Cluster expansion of a lattice gas on the triangular lattice: how to share the energy among clusters

The infinite triangular lattice consists of the integer points (x, y), with metric R² = x² + xy + y². Each site has an occupation n = 0 or 1, and H = Σ V nᵢnⱼ + Σ W nᵢnⱼnₖ + Σ Y nᵢnⱼnₖnₗ − Σ μ nᵢ, counting each pair once, with couplings labelled by symmetry class. W₁ acts on every image of the equilateral triangle (0,0), (1,0), (0,1) (2 per site). W₂ acts on every image of the triangle (0,0), (1,0), (1,1) (6 per site). W₃ acts on every image of the straight row (0,0), (1,0), (2,0) (3 per site). Y acts on every image of the rhombus (0,0), (1,0), (0,1), (1,1) (3 per site).

class | R² | example | pairs per site
1 | 1 | (0,0) to (1,0) | 3
2 | 3 | (0,0) to (1,1) | 3
3 | 4 | (0,0) to (2,0) | 3

Bound the ground-state energy per site, E₀, for (V₁, V₂, V₃, W₁, W₂, W₃, Y, μ) = (3, 2, 2, −1, −1, 2, −1, 12), (6, 1, 1, −1, 1, 1, −1, 32) and (10, 2, 2, −4, 2, 1, 1, 58).

Lower bounds given as decimals are rounded down. Gaps come from the printed bounds.

With spatial averages θ = ⟨n⟩, P = ⟨nᵢnⱼ⟩, T = ⟨nᵢnⱼnₖ⟩ and U = ⟨nᵢnⱼnₖnₗ⟩, the energy per site is E = 3V₁P₁ + 3V₂P₂ + 3V₃P₃ + 2W₁T₁ + 6W₂T₂ + 3W₃T₃ + 3YU − μθ. If a cluster's energy ε averages to E over its symmetry images, then E₀ ≥ min ε. Equal shares divide each coefficient by the number of such terms in the cluster. Optimized shares, from a linear program, move weight between terms that are congruent under the lattice's symmetries. Consistent marginals also allow differences of congruent products that are not in H, which average to zero too. Every bound is checked exactly on all states. The clusters need not be nested, and a site's letter also stands for its value.

sites | cluster | terms in θ, P₁, P₂, P₃, T₁, T₂, T₃, U | states up to symmetry
7 | a (1,0), b (2,0), c (0,1), d (1,1), e (2,1), f (0,2), g (1,2) | 7, 12, 6, 3, 6, 12, 3, 6 | 26
8 | a (1,−1), b (0,0), c (1,0), d (2,0), e (−1,1), f (0,1), g (1,1), k (0,2) | 8, 13, 7, 6, 6, 12, 6, 5 | 84
10 | a (1,−1), b (2,−1), c (0,0), d (1,0), e (2,0), f (0,1), g (1,1), k (2,1), l (0,2), m (1,2) | 10, 19, 11, 8, 10, 22, 8, 11 | 312
12 | a (0,−1), b (1,−1), c (2,−1), d (−1,0), e (0,0), f (1,0), g (2,0), k (−1,1), l (0,1), m (1,1), o (−1,2), p (0,2) | 12, 24, 15, 12, 13, 30, 12, 15 | 752

The 7-site cluster can be checked by hand. The table below lists its states up to symmetry, with their sums of the terms in θ, P₁, P₂, P₃, T₁, T₂, T₃, U, and their energies.
For (3, 2, 2, −1, −1, 2, −1, 12), equal shares for (θ, P₁, P₂, P₃, T₁, T₂, T₃, U) are (−12/7, 3/4, 1, 2, −1/3, −1/2, 2, −1/2), which gives ε₁ ≥ −359/84. Adding −(145/336)(a + b + c + e + f + g) + (145/56)d + (11/24)(ab + ac + be + cf + eg + fg) − (11/24)(ad + bd + cd + de + df + dg) + (1/12)(abc + abe + acf + beg + cfg + efg) − (1/12)(ade + adf + bcd + bdg + cdg + def), which averages to 0, gives ε₁′ ≥ −55/16.
For (6, 1, 1, −1, 1, 1, −1, 32), equal shares are (−32/7, 3/2, 1/2, 1, −1/3, 1/2, 1, −1/2), which gives ε₂ ≥ −86/7. Adding (13/42)(a + b + c + e + f + g) − (13/7)d − (2/21)(ab + ac + be + cf + eg + fg) + (2/21)(ad + bd + cd + de + df + dg) − (1/21)(abc + abe + acf + beg + cfg + efg) + (1/21)(ade + adf + bcd + bdg + cdg + def), which averages to 0, gives ε₂′ ≥ −79/7.
For (10, 2, 2, −4, 2, 1, 1, 58), equal shares are (−58/7, 5/2, 1, 2, −4/3, 1, 1, 1/2), which gives ε₃ ≥ −155/7. Adding (80/231)(a + b + c + e + f + g) − (160/77)d − (1/33)(ab + ac + be + cf + eg + fg) + (1/33)(ad + bd + cd + de + df + dg), which averages to 0, gives ε₃′ ≥ −229/11.

abcdefg | sums of its terms | 84ε₁ | 48ε₁′ | 42ε₂ | 42ε₂′ | 42ε₃ | 66ε₃′
0000000 | 0, 0, 0, 0, 0, 0, 0, 0 | 0 | 0 | 0 | 0 | 0 | 0
0000001 | 1, 0, 0, 0, 0, 0, 0, 0 | −144 | −103 | −192 | −179 | −348 | −524
0000011 | 2, 1, 0, 0, 0, 0, 0, 0 | −225 | −148 | −321 | −299 | −591 | −885
0000110 | 2, 0, 1, 0, 0, 0, 0, 0 | −204 | −158 | −363 | −337 | −654 | −982
0000111 | 3, 2, 1, 0, 0, 1, 0, 0 | −264 | −165 | −408 | −379 | −750 | −1114
0001000 | 1, 0, 0, 0, 0, 0, 0, 0 | −144 | 42 | −192 | −270 | −348 | −684
0001001 | 2, 1, 0, 0, 0, 0, 0, 0 | −225 | −47 | −321 | −382 | −591 | −1041
0001011 | 3, 3, 0, 0, 1, 0, 0, 0 | −271 | −94 | −401 | −449 | −785 | −1323
0001110 | 3, 2, 1, 0, 0, 1, 0, 0 | −264 | −116 | −408 | −450 | −750 | −1266
0001111 | 4, 5, 1, 0, 2, 2, 0, 1 | −359 | −165 | −439 | −474 | −832 | −1374
0010100 | 2, 0, 0, 1, 0, 0, 0, 0 | −120 | −110 | −342 | −316 | −612 | −916
0010101 | 3, 1, 1, 1, 0, 0, 0, 0 | −117 | −107 | −450 | −415 | −813 | −1211
0010111 | 4, 3, 2, 1, 0, 2, 0, 0 | −135 | −86 | −453 | −417 | −825 | −1211
0011100 | 3, 2, 0, 1, 0, 0, 1, 0 | 30 | 56 | −366 | −410 | −708 | −1200
0011101 | 4, 4, 1, 1, 1, 1, 1, 0 | 26 | 29 | −404 | −433 | −818 | −1350
0011111 | 5, 7, 2, 1, 3, 4, 1, 2 | −111 | −44 | −393 | −415 | −753 | −1227
0110001 | 3, 0, 3, 0, 0, 0, 0, 0 | −180 | −165 | −513 | −474 | −918 | −1374
0110011 | 4, 2, 3, 1, 0, 1, 0, 0 | −72 | −76 | −516 | −474 | −930 | −1374
0110110 | 4, 2, 2, 2, 0, 0, 0, 0 | 54 | −8 | −516 | −472 | −930 | −1374
0110111 | 5, 4, 4, 2, 0, 3, 0, 0 | 78 | 41 | −477 | −434 | −858 | −1242
0111001 | 4, 3, 3, 0, 0, 3, 0, 0 | −261 | −165 | −453 | −474 | −825 | −1359
0111011 | 5, 6, 3, 1, 2, 4, 1, 1 | −20 | −22 | −400 | −414 | −781 | −1269
0111110 | 5, 6, 2, 2, 2, 2, 2, 0 | 358 | 194 | −358 | −372 | −802 | −1302
0111111 | 6, 9, 4, 2, 4, 7, 2, 3 | 179 | 97 | −305 | −312 | −590 | −948
1110111 | 6, 6, 6, 3, 0, 6, 0, 0 | 270 | 186 | −396 | −354 | −702 | −978
1111111 | 7, 12, 6, 3, 6, 12, 3, 6 | 336 | 192 | −168 | −168 | −252 | −396

For (3, 2, 2, −1, −1, 2, −1, 12), take particles only at (0,0), (0,1), (1,2), (1,3), with periods (2,2), (−2,4) (12-site 2√3×2√3 cell). Its moments (θ, P₁, P₂, P₃, T₁, T₂, T₃, U) are (1/3, 5/36, 1/18, 0, 1/12, 1/36, 0, 1/36), so E₀ ≤ −17/6. The table gives a lowest state of each cluster under equal shares, and its lower bounds. Gaps, in brackets, are relative to the ordering energy (a uniformly random configuration’s energy minus this one’s), −19/16 + 17/6 = 79/48. An entry “same” repeats the bound to its left.

sites | lowest state | equal | optimized | marginals
7 | 0001111 | −359/84 (88%) | −55/16 (37%) | same
8 | 00100111 | −3.948 (68%) | −44/15 (6.1%) | −32/11 (4.6%)
10 | 1010000101 | −366/95 (62%) | −32/11 (4.6%) | −17/6
12 | 101100100011 | −27/8 (33%) | −23/8 (2.5%) | −17/6

So E₀ = −17/6. On 7 sites equal shares pick 0001111, which, averaged over the cluster's symmetries, gives ⟨d⟩ = 1 but ⟨a⟩ = 1/2, although these are congruent.

For (6, 1, 1, −1, 1, 1, −1, 32), take particles only where 2x − y ≡ 0, 1, 3, 4 mod 8 (8-site cell). Its moments are (1/2, 5/24, 1/4, 1/6, 1/8, 1/24, 0, 1/24), so E₀ ≤ −89/8. Gaps, in brackets, are relative to the ordering energy, −149/16 + 89/8 = 29/16.

sites | lowest state | equal | optimized | marginals
7 | 0110011 | −86/7 (64%) | −79/7 (8.9%) | same
8 | 10011001 | −99/7 (167%) | −726/65 (2.4%) | −67/6 (2.3%)
10 | 1110000111 | −13.570 (135%) | −89/8 | same
12 | 101100101011 | −2617/195 (127%) | −89/8 | same

So E₀ = −89/8.

For (10, 2, 2, −4, 2, 1, 1, 58), take vacancies only where 2x − y ≡ 0, 1, 2 mod 7 (7-site √7×√7 cell). Its moments are (4/7, 2/7, 2/7, 2/7, 1/7, 2/21, 2/21, 1/21), so E₀ ≤ −145/7. Gaps, in brackets, are relative to the ordering energy, −279/16 + 145/7 = 367/112.

sites | lowest state | equal | optimized | marginals
7 | 0110011 | −155/7 (44%) | −229/11 (3.2%) | same
8 | 10011011 | −25.421 (144%) | −229/11 (3.2%) | −311/15 (0.58%)
10 | 1110001111 | −24.807 (125%) | −145/7 | same
12 | 101101110011 | −24.983 (130%) | −145/7 | same

So E₀ = −145/7.

The linear programs for the two largest clusters took 0.2 s on 10 sites and 0.5 s on 12 sites.